Bazley's bounds for two particles on a sphere, with inverse-quartic repulsion

Two spin-½ fermions on the surface of a sphere in ℝ³ have H = −½(∇₁² + ∇₂²) + V, with V = 8/r⁴ along the chord r, for unit radius. E is the lowest level of symmetry ³Dᵉ, whose states are functions of r times x₁y₁ − x₂y₂.

Bounds are rounded outwards (lower ones down, upper ones up); a tiny safety margin can shift even round values. Gaps come from the printed numbers.

Write the state as f(r) times the free state with orbital momenta 0 and 2. On f, H = 3 + K + V, and means ⟨…⟩ have the weight r³(4 − r²) on [0, 2]. Here Krᵏ = ¼k(k + 6) rᵏ − k(k + 2) rᵏ⁻², so Kr² = −8 + 4r². ⟨Krᵏ⟩ = 0 gives ⟨r²⟩ = 2, ⟨r⁴⟩ = 24/5, ⟨r⁶⟩ = 64/5 and ⟨r⁸⟩ = 256/7.

K has eigenfunctions f₀ = 1 and f₁ = 1 − (1/2)r², at 0 and 4, and ⟨f₁²⟩ = ⟨1 − r² + (1/4)r⁴⟩ = 1 − 2 + 6/5 = 1/5. If P projects on the first n, Schwarz's inequality gives Bazley's V ≥ P(PV⁻¹P)⁻¹P. K plus this smaller operator is an n × n matrix with all other levels untouched, so its levels are lower bounds. V⁻¹ = r⁴/8 needs
⟨f₀|r⁴|f₀⟩ = ⟨r⁴⟩ = 24/5
⟨f₀|r⁴|f₁⟩ = ⟨r⁴ − (1/2)r⁶⟩ = 24/5 − 32/5 = −8/5
⟨f₁|r⁴|f₁⟩ = ⟨r⁴ − r⁶ + (1/4)r⁸⟩ = 24/5 − 64/5 + 64/7 = 8/7.
Normalized, V⁻¹ ≈ [[0.6000, −0.4472], [−0.4472, 0.7143]], which is inverted before rounding.
n = 1 gives the level 8/(24/5) ≈ 1.667 < 4, so E − 3 ≥ 1.666.
For n = 2, inverting and adding K gives [[3.125, 1.957], [1.957, 6.625]], with lowest eigenvalue 4.875 − √(1.75² + 1.957²) ≈ 2.250 < 10, so E − 3 ≥ 2.249.

Against the weight's r³, ⟨r⁻⁴⟩ diverges, so first-order theory gives no upper bound. Here are the bounds on E − 3, with gaps relative to V's shift of this level, about 2.28.
n | lower | below the final upper bound
1 | 1.666 | 27%
2 | 2.249 | 1.1%
4 | 2.2712 | 0.17%
8 | 2.27500 | 0.0057%
16 | 2.27512869 | 3.9×10⁻⁵%
32 | 2.2751295781 | 2.4×10⁻⁷%
Inner projections and Rayleigh–Ritz on 16 powers of r, odd ones included and the trial ones starting at r (0.13 s), give 2.2751295742 ≤ E − 3 ≤ 2.2751295835. Altogether 5.2751295781 ≤ E ≤ 5.2751295835.